Free energy of a spin-1/2 Heisenberg cluster on a 3×4 torus

Quantum spins a, b, c, d, e, f, g, h, i, j, k, l of size 1/2 have H = ΣJ S·S′ = a·b + a·d + b·c + c·d + e·f + e·h + f·g + g·h + i·j + i·l + j·k + k·l − (a·e + a·i + b·f + b·j + c·g + c·k + d·h + d·l + e·i + f·j + g·k + h·l). With ħ and Boltzmann's constant 1, bound F = −T ln Z at T = 2.

Bounds are rounded outwards (lower ones down, upper ones up), and the gaps between them come from the printed numbers.

There are 2¹² = 4096 states. With X = S(S + 1) = 3/4, the means mₙ of Hⁿ over them are m₁ = 0, m₂ = ΣJ²XX′/3 = (12×(3/4)² + 12×(3/4)²)/3 = 9/2 and, with four triangles, aei, bfj, cgk and dhl, m₃ = (2/3)ΣΠ(JX) − ΣJ³XX′/6 = (2/3)(−4×27/64) − 0/6 = −9/8. Exact integer traces give the next ones as 1809/32, −405/8, 71991/64, −570339/256.

Adding angular momenta, b·(a + c) ≥ −1, d·(a + c) ≥ −1, −e·(a + i) ≥ −1/2, −a·i ≥ −1/4, −f·(b + j) ≥ −1/2, −b·j ≥ −1/4, −g·(c + k) ≥ −1/2, −c·k ≥ −1/4, −h·(d + l) ≥ −1/2, −d·l ≥ −1/4, f·(e + g) ≥ −1, h·(e + g) ≥ −1, j·(i + k) ≥ −1 and l·(i + k) ≥ −1, so H ≥ −9. Likewise b·(a + c) ≤ 1/2, d·(a + c) ≤ 1/2, −(a·e + a·i + e·i) ≤ 3/4, −(b·f + b·j + f·j) ≤ 3/4, −(c·g + c·k + g·k) ≤ 3/4, −(d·h + d·l + h·l) ≤ 3/4, f·(e + g) ≤ 1/2, h·(e + g) ≤ 1/2, j·(i + k) ≤ 1/2 and l·(i + k) ≤ 1/2, so H ≤ 6.

Z/4096 is the mean over the spectrum of φ(x) = exp(−(1/2)x), whose derivatives alternate in sign. A Gauss, Radau or Lobatto rule replaces the spectrum by a few weighted nodes with the same first K moments. It fixes none, one or both of those two ends as nodes, and the others are the roots of an orthogonal polynomial. By Hermite's remainder it overestimates Z if it has a node at −9, and otherwise underestimates it.
K = 2: Radau gives (1/19) φ(−9) + (18/19) φ(1/2) ≈ 4.738 + 0.738, so F ≥ −20.037.
   Radau gives (8/9) φ(−3/4) + (1/9) φ(6) ≈ 1.293 + 0.006, so F ≤ −17.158.
K = 3: Lobatto gives (4/175) φ(−9) + (792/875) φ(−1/4) + (9/125) φ(6) ≈ 2.0575 + 1.0257 + 0.0036, so F ≥ −18.890.
   Gauss, from the roots of 4x² + x − 18, gives (8/17) φ(−9/4) + (9/17) φ(2) ≈ 1.4495 + 0.1948, so F ≤ −17.630.
K = 4: Radau, from the roots of 132x² − 95x − 530, gives (64/11017) φ(−9) + 0.5721 φ(−1.676) + 0.4221 φ(2.396) ≈ 0.523 + 1.323 + 0.127, so F ≥ −17.995.
   Radau, from the roots of 44x² + 75x − 150, gives 0.320636 φ(−2.8859) + 0.653886 φ(1.1813) + (4/157) φ(6) ≈ 1.3573 + 0.3622 + 0.0013, so F ≤ −17.721.
K = 5: Lobatto, from the roots of 116864x² + 82764x − 427509, gives 0.0028079 φ(−9) + 0.42123 φ(−2.2992) + 0.55840 φ(1.5910) + 0.017560 φ(6) ≈ 0.253 + 1.330 + 0.252 + 0.001, so F ≥ −17.851.
   Gauss, from the roots of 2048x³ + 1788x² − 25281x − 5742, gives 0.14581 φ(−3.8732) + 0.6349 φ(−0.2245) + 0.2193 φ(3.225) ≈ 1.0112 + 0.7103 + 0.0437, so F ≤ −17.772.
K = 6: Radau, from the roots of x³ − 0.57441x² − 11.303x + 3.0080, gives 0.0010462 φ(−9) + 0.2255 φ(−3.223) + 0.61073 φ(0.2642) + 0.16271 φ(3.533) ≈ 0.094 + 1.130 + 0.535 + 0.028, so F ≥ −17.797.
   Radau, from the roots of x³ + 2.9475x² − 8.8083x − 9.8756, gives 0.08564 φ(−4.432) + 0.5563 φ(−0.9248) + 0.3493 φ(2.409) + 0.008725 φ(6) ≈ 0.785 + 0.883 + 0.105 + 0.0004, so F ≤ −17.781.

Twenty traces took 41 s. Gaps are relative to −T ln 4096 − F, which is 1.15 at the last row's midpoint, and K = 11 is skipped.
K | F ≥ | F ≤ | gap
6 | −17.797 | −17.781 | 1.4%
7 | −17.7891 | −17.7857 | 0.30%
8 | −17.78694 | −17.78637 | 0.050%
9 | −17.78667 | −17.78655 | 0.010%
10 | −17.786595 | −17.786579 | 0.0014%
12 | −17.78658576 | −17.78658548 | 2.4×10⁻⁵%
For the lower bound at K = 6, the bond-by-bond floor −12 gives −17.809, and the floor −7.65 from a certified diagonalization gives −17.793.

The susceptibility has χT = tr M²e^(−H/T)/Z, with M = ΣSᶻ. The same rules bound that trace, on the spectrum weighted by M², and it is divided by the opposite bound on Z. The mean of M² over all states is ΣX/3 = 3, that of M²H is (2/9)ΣJXX′ = 0, and higher powers of H give 21/2, −39/16, 3435/32, −645/8. With K = 12:
T | F ≥ | F ≤ | χT ≥ | χT ≤
8 | −66.826 | −66.825 | 2.976 | 2.977
4 | −33.843 | −33.842 | 2.906 | 2.907
2 | −17.787 | −17.786 | 2.649 | 2.650
1 | −10.604 | −10.602 | 1.895 | 1.898
1/2 | −8.35 | −8.22 | 0.63 | 1.04